Ising model on the centred rectangular lattice, with J₁, J₃, W and h

The infinite centred rectangular lattice consists of the integer points (x, y) with x + y even, with metric R² = x² + 2y². Each site has a spin σ = ±1, and H = Σ J σᵢσⱼ + Σ W σᵢσⱼσₖ − Σ h σᵢ, counting each pair once, with couplings labelled by symmetry class. W acts on every image of the straight row (0,0), (1,1), (2,2) (2 per site).

class | R² | example | pairs per site
1 | 3 | (0,0) to (1,1) | 2
3 | 8 | (0,0) to (0,2) | 1

Bound the ground-state energy per site, E₀, for (J₁, J₃, W, h) = (3, 2, −1, 10), (6, 2, 2, 5), (3, 1, 1, 1), (6, 4, −3, 10) and (4, −1, 1, 13).

With spatial averages M = ⟨σ⟩, C = ⟨σᵢσⱼ⟩ and T = ⟨σᵢσⱼσₖ⟩, the energy per site is E = 2J₁C₁ + J₃C₃ + 2WT − hM. An inequality that holds in every state of a small cluster can be averaged over all the cluster's symmetry images. That makes it a linear constraint on these moments in any configuration, periodic or not. Below, a, b, c, … are the values on a cluster's sites, in order, and brackets give the classes of their pairs. Each step adds a constraint that the last optimum violates, and minimizes E again. The steps were picked from a wider search, with the final certificate known.

For (3, 2, −1, 10), E = −10M + 6C₁ + 2C₃ − 2T. Term by term, E ≥ −20 at the moments (M, C₁, C₃, T) = (1, −1, −1, 1).
On the pair a (0,0), b (1,1) [in class 1], L₁ = ⟨(1−a)(1−b)⟩ = 1 − 2M + C₁ ≥ 0. It was −2 at the last optimum; now linear programming gives E ≥ −10 at (0, −1, −1, 1).
On the triangle a (0,0), b (1,1), c (0,2) [ab, bc in class 1; ac in 3], ⟨(a+b+c)²⟩ = 3 + 4C₁ + 2C₃ ≥ 1, as the sum is odd, so L₂ = 1 + 2C₁ + C₃ ≥ 0. It was −2; now E ≥ −9 at (1/2, 0, −1, 1).
On (0,0), (0,2) [in class 3], L₃ = ⟨(1−a)(1−b)⟩ = 1 − 2M + C₃ ≥ 0. It was −1; now E ≥ −8 at (1/3, −1/3, −1/3, 1).
On (0,0), (1,1), (2,2), add these lines, whose means follow the arrows:
  −(a + c) → −2M
  ab + bc → 2C₁
  −2abc → −2T
Over 2³ states the least sum is −2, so L₄ = 1 − M + C₁ − T ≥ 0. It was −2/3; now E ≥ −20/3 at (1/3, −1/3, −1/3, 1/3).
On a (1,−1), b (0,0), c (2,0), d (1,1), e (0,2), add:
  −(a + b + c + d + e) → −5M
  ab + ac + bd + cd + de → 5C₁
  ad + be → 2C₃
  −cde → −T
Over 2⁵ states the least sum is −3, so L₅ = 3 − 5M + 5C₁ + 2C₃ − T ≥ 0. It was −4/3; now E ≥ −6 at (1/2, 0, 0, 1/2).
The certificate is E + 6 = 2L₁ + L₃ + (3/2)L₄ + (1/2)L₅, in which no term is negative. From above, a search of periodic cells suggests σ = −1 only at (0,0), with periods (2,2), (2,−2) (4-site cell). Per cell 4 of 8 and 2 of 4 pairs are antiparallel, which matches the optimum, so E₀ = −6.
Relative to the ordering energy (a uniformly random configuration’s energy minus this one’s), 6, the gap went 233%, 67%, 50%, 33%, 11%, 0, and dropping one constraint reopens it to 33% (L₁), 33% (L₃), 11% (L₄) or 11% (L₅). For general couplings the multipliers are (2W + h − 2J₃)/2 on L₁, (2J₃ + h − 4J₁ − 2W)/4 on L₃, (h − 4J₁ − 2J₃ − 18W)/8 on L₄ and (4J₁ + 2J₃ + 2W − h)/8 on L₅. Varying h alone, the proof holds for 6 ≤ h ≤ 14. Below 6 the structure is beaten by σ = −1 only where x ≡ 0 mod 2 (2-site cell), with moments (0, −1, 1, 0). Above 14 it is beaten by σ = +1 everywhere, with moments (1, 1, 1, 1).

For (6, 2, 2, 5), E = −5M + 12C₁ + 2C₃ + 4T. With L₁ to L₅, E ≥ −14 at (0, −1, 1, −1).
On the sites of L₄, add:
  a + c → 2M
  ab + bc → 2C₁
  2abc → 2T
Over 2³ states the least sum is −2, so L₆ = 1 + M + C₁ + T ≥ 0. It was −1; now E ≥ −31/3 at (1/3, −1/3, −1/3, −1).
The certificate is E + 31/3 = (13/3)L₁ + 2L₂ + (11/3)L₆ + (1/3)(1 + T). Take σ = −1 only where y ≡ 0 mod 3 (3-site cell). Per cell 4 of 6 and 2 of 3 pairs are antiparallel, which matches the optimum, so E₀ = −31/3.
Relative to the ordering energy, 31/3, the gap went 35%, 0, and dropping one constraint reopens it to 18% (L₁) or 35% (L₆). Dropping just L₂ costs nothing. The simpler choice of σ = −1 only where x ≡ 0 mod 2 (2-site cell) has moments (0, −1, 1, 0), so the certificate's nonzero term is 1 + T = 1, and it lies (1/3)·1 = 1/3 above the lower bound.

For (3, 1, 1, 1), E = −M + 6C₁ + C₃ + 2T. With L₁ to L₆, E ≥ −5 at (0, −1, 1, 0).
The certificate is E + 5 = (3/2)L₁ + L₂ + 2L₆ + (1/2)(1 + C₁). Take σ = −1 only where x ≡ 0 mod 2 (2-site cell). Per cell 4 of 4 and 0 of 2 pairs are antiparallel, which matches the optimum, so E₀ = −5.
Relative to the ordering energy, 5, dropping one constraint reopens the gap to 4.0% (L₁) or 40% (L₆). Dropping just L₂ costs nothing. As M = −(1/2)L₁ + (1/2)(1 + C₁), any configuration within ε of E₀ has −(1/3)ε ≤ M ≤ ε.

For (6, 4, −3, 10), E = −10M + 12C₁ + 4C₃ − 6T. With L₁ to L₆, E ≥ −10 at (0, 0, −1, 1).
On a (1,−1), b (0,0), c (2,0), d (−1,1), e (1,1), f (0,2), g (2,2), k (1,3), add:
  −2(c + e + g) − 5(a + k) − 6(b + f) − 8d → −36M
  8(bd + df) + 5(ab + fk) + 4(be + ce + ef + eg) + ac + gk → 44C₁
  5(ae + ek) + 2(bf + cg) → 14C₃
  2(bc + fg) − 4de → 0, in a further class 2, with R² = 4
  ag + ck − (af + bk) → 0, in a further class 7, with R² = 19
  −4(beg + cef) − 6(abd + dfk) → −20T
Over 2⁸ states the least sum is −30, so L₇ = 15 − 18M + 22C₁ + 7C₃ − 10T ≥ 0. It was −2; now E ≥ −98/11 at (0, 1/11, −1, 1).
On a (0,−2), b (2,−2), c (1,−1), d (0,0), e (2,0), f (1,1), g (0,2), k (2,2), add:
  −(a + b + g + k) − 2(c + d + e + f) → −12M
  3(cd + ce + df + ef) + ac + bc + fg + fk → 16C₁
  4cf + ad + be + dg + ek → 8C₃
  ab + gk − 2de → 0, in class 2
  −2(ace + bcd + dfk + efg) → −8T
Over 2⁸ states the least sum is −12, so L₈ = 3 − 3M + 4C₁ + 2C₃ − 2T ≥ 0. It was −7/11; now E ≥ −26/3 at (1/3, 0, −1/3, 2/3).
The certificate is E + 26/3 = (7/6)L₄ + (1/6)L₅ + (1/3)L₇ + (2/3)L₈. Take σ = −1 only where 5x − y ≡ 0, 4 mod 12 (6-site cell). Per cell 6 of 12 and 4 of 6 pairs are antiparallel, which matches the optimum, so E₀ = −26/3.
Relative to the ordering energy, 26/3, the gap went 15%, 2.8%, 0, and dropping one constraint reopens it to 2.0% (L₄), 3.8% (L₇) or 2.8% (L₈). Dropping just L₅ costs nothing. For general couplings the multipliers are (2J₃ + 11h − 27J₁ − 17W)/6 on L₄, (2J₃ + W + 5h − 9J₁)/6 on L₅, (3J₁ − J₃ + W − h)/3 on L₇ and (4J₃ + h − 6J₁ − 4W)/3 on L₈. Varying W alone, the proof holds for −4 ≤ W ≤ −44/17.

For (4, −1, 1, 13), E = −13M + 8C₁ − C₃ + 2T. With L₁ to L₈, E ≥ −10 at (1/3, −1/3, 1, −1).
The certificate is E + 10 = 7L₁ + L₆ + (1 − C₃) + (1 + T). Take σ = −1 only where x ≡ 0 mod 3 (3-site cell). Per cell 4 of 6 and 0 of 3 pairs are antiparallel, which matches the optimum, so E₀ = −10.
Relative to the ordering energy, 10, dropping one constraint reopens the gap to 76% (L₁) or 10% (L₆). The simpler choice of σ = −1 only where x ≡ 0 mod 2 (2-site cell) has moments (0, −1, 1, 0), so the certificate's nonzero term is 1 + T = 1, and it lies 1 above the lower bound.

The searches whose results were kept took 0.2 s, with candidate clusters and inequalities already listed.